Ranking 4 shapes of H₆⁵⁺

Shape I: Sites 1–6 are fixed at (0,1,1), (1,0,0), (1,0,2), (2,1,1), (3,0,0) and (3,2,2), in units of 1.1/√3.
Shape II: Sites 1–6 are fixed at (0,0,0), (0,2,0), (1,1,1), (2,0,0), (2,2,0) and (2,2,2), in units of 1.1/√3.
Shape III: Sites 1–6 are fixed at (0,2,1), (1,1,0), (2,0,1), (2,2,1), (2,2,3) and (3,3,2), in units of 1.1/√3.
Shape IV: Sites 1–6 are fixed at (0,0,2), (1,1,1), (2,0,0), (2,2,0), (3,1,1) and (4,2,2), in units of 1.1/√3.
Each site holds a proton. An electron in ℝ³ has H = −½Δ − Σ Zᵢ/rᵢ in atomic units, Zᵢ being the 6 charges and rᵢ its distances to them. How do I, II, III and IV rank by the ground energy E, and by E + U with the nuclear repulsion U?

Bounds are rounded outwards (lower ones down, upper ones up). Differences and the percentage come from the printed bounds.

First, each one's point group, its repulsion, and the upper bound from an atomic orbital exp(−Zᵢrᵢ) on the best site:
I (C₁): U = 6/1.1 + 3/√(4.84/3) + 3/√(9.68/3) + 2/√(13.31/3) + 1/2.2 is in [10.8905, 10.8906]. Site 4 feels the potential 4/1.1 + 1/1.27 ≈ 4.42, and gives E ≤ −3.93.
II (Cs): U = 5/1.1 + 5/√(4.84/3) + 4/√(9.68/3) + 1/2.2 is in [11.1632, 11.1633]. Site 3 feels the potential 5/1.1 ≈ 4.55, and gives E ≤ −3.98.
III (Cs): U = 5/1.1 + 3/√(4.84/3) + 3/√(9.68/3) + 3/√(13.31/3) + 1/2.2 is in [10.4562, 10.4563]. Site 4 feels the potential 2/1.1 + 3/1.27 ≈ 4.18, and gives E ≤ −3.83.
IV (C₂): U = 6/1.1 + 2/√(4.84/3) + 2/√(9.68/3) + 2/√(13.31/3) + 2/2.2 + 1/√(24.2/3) is in [10.3532, 10.3533]. Site 2 feels the potential 3/1.1 + 1/1.27 + 1/2.11 ≈ 3.99, and gives E ≤ −3.69.

By Lieb's monotonicity theorem, E can't fall if none of the 15 distances shrinks. No matching of equal nuclei does that for any two of I, II, III and IV.

Write E = −k²/2. Relative to −½Δ + k²/2, each k/rᵢ has the eigenvalue 1/n on the nth shell of Sturmians (hydrogen orbitals with exponent k) about its site. Raising these to 1/(N+1) past shell N can only strengthen the attraction, and dropping them only weaken it, so finite matrices enclose E (Birman–Schwinger). The table has these enclosures, and how many of the 6 pairs they order.
N | I | II | III | IV | by E | by E+U | time
2 | [−5.02, −3.60] | [−5.06, −3.72] | [−4.85, −3.38] | [−4.93, −3.41] | 0 | 0 | 50 ms
4 | [−4.772, −4.681] | [−4.866, −4.804] | [−4.568, −4.474] | [−4.61, −4.44] | 5 | 5 | 80 ms
6 | [−4.758, −4.737] | [−4.854, −4.836] | [−4.552, −4.530] | [−4.585, −4.558] | 6 | 6 | 0.3 s
8 | [−4.7536, −4.7444] | [−4.8499, −4.8412] | [−4.5473, −4.5377] | [−4.580, −4.569] | 6 | 6 | 2.3 s

With the best bounds above, the differences in E are I − II in [0.087, 0.106], IV − I in [0.164, 0.185] and III − IV in [0.021, 0.043]. So II < I < IV < III. The widest enclosure is 3.7% of the least difference between II and III, 0.2939. Despite a smaller U, IV binds the electron better than III. The single orbitals wrongly put III below IV. The differences in E + U are III − IV in [0.124, 0.146], I − III in [0.218, 0.238] and II − I in [0.167, 0.186]. So IV < III < I < II.